Delsarte–Yudin bounds for 55 axes on ℝP¹⁰ with the long-range repulsion −√r

N = 55 undirected axes in ℝ¹¹ act as classical particles. Two at an angle θ have the distance r = sin θ. The energy E sums −√r over all 1485 pairs, and E₀ is its minimum.

Bounds are rounded outwards (lower ones down, upper ones up). Gaps come from the printed bounds.

With t = cos²θ, a pair has f(t) = −(1 − t)^(1/4). The zonal polynomials of ℝP¹⁰ are P₁ = (11t − 1)/10, P₂ = (65t² − 26t + 1)/40, P₃ = (323t³ − 255t² + 45t − 1)/112, P₄ = (7429t⁴ − 9044t³ + 3230t² − 340t + 5)/1280, … By the addition theorem, each structure factor S_k = 1 + (2/55) Σ_pairs P_k(t) is a sum of squares. For h = Σ c_k P_k,
E = 1512.5 c₀ − 27.5 h(1) + Σ_pairs (f − h) + 27.5 Σ_(k≥1) c_k S_k,
so E₀ ≥ 1512.5 c₀ − 27.5 h(1) if h ≤ f and c₁, c₂, … ≥ 0.

Where should h touch f? The uniform moments are ⟨t^j⟩ = 1/11, 3/143, … If S₁ to S_m vanished, a particle's 54 partners would have Σ t^j = 55⟨t^j⟩ − 1 = 4, 2/13, … up to j = m. Rule m, the Gauss or Radau quadrature for these sums, puts w partners at each root t of a polynomial. As f's derivatives are nonnegative, its Hermite interpolant there is an h ≤ f. Each has c_k ≥ 0, and proves E₀ ≥ 27.5 Σ w f. The last column is the rule's own 1 + Σ w P_(m+1)(t), which no real configuration can make negative. All entries are calculated from the unrounded t and w.
m | polynomial | t (w) | f(t) | lower bound | S_(m+1)
1 | 27t − 2 | 2/27 (54) | −0.9809 | −1456.702 | 0.23
At m = 2 the rule needs w = −50 at t = 0. Rule 1 has S₃ = 1.5, S₄ = 0.75, S₅ = 1.1, S₆ = 0.98, S₇ = 0.99, and nothing negative up to k = 12, so by duality those degrees add nothing.

The tangent at t = 0.07 is, to 6 decimals,
h = −0.982021 + 0.263984(t − 0.07)
= −1.0005 + 0.263984t
= −0.976501 + 0.239986 P₁.
Here f − h = (t − 0.07)² f⁽²⁾(ξ)/2 ≥ 0, h(1) = −0.73652 and E₀ ≥ −1456.71.

The best of 1000 numerical descents has, numerically, 4 kinds of site (21 + 21 + 7 + 6), with t from 0.001 to 0.178. Its verified energy gives −1456.702 ≤ E₀ ≤ −1456.539. Random positions average −1447.495, so the correlation energy (the amount that the upper bound saves) is 9.044. Relative to the correlation energy, the gap is 1.8% at degree 1.

Of the remaining gap of 0.163, Σ (f − h) supplies 98.4% (all shares are uncertified, and from unrounded values). Here the trial's pairs are assigned to the relaxed optimum's nearest shell in t:
r | partners, relaxed | partners, trial | share of gap
0.962 | 54.0 | 54 | 98.4%
The S_k supply 1.6%. Forbidding P_k at degree 1 adds the last column to the relative gap. A 0 means zero within the solvers' tolerance.
k | c_k | relaxed S_k | trial S_k | share of gap | loss
1 | 0.241 | 0 | 0.00038 | 1.6% | 313%

No slack term can exceed the gap, so a ground state has every r ≥ 0.36 (by interval bounds on the last f − h; the trial's least is 0.907) and S₁ ≤ 0.163/(27.5c₁) ≤ 0.025.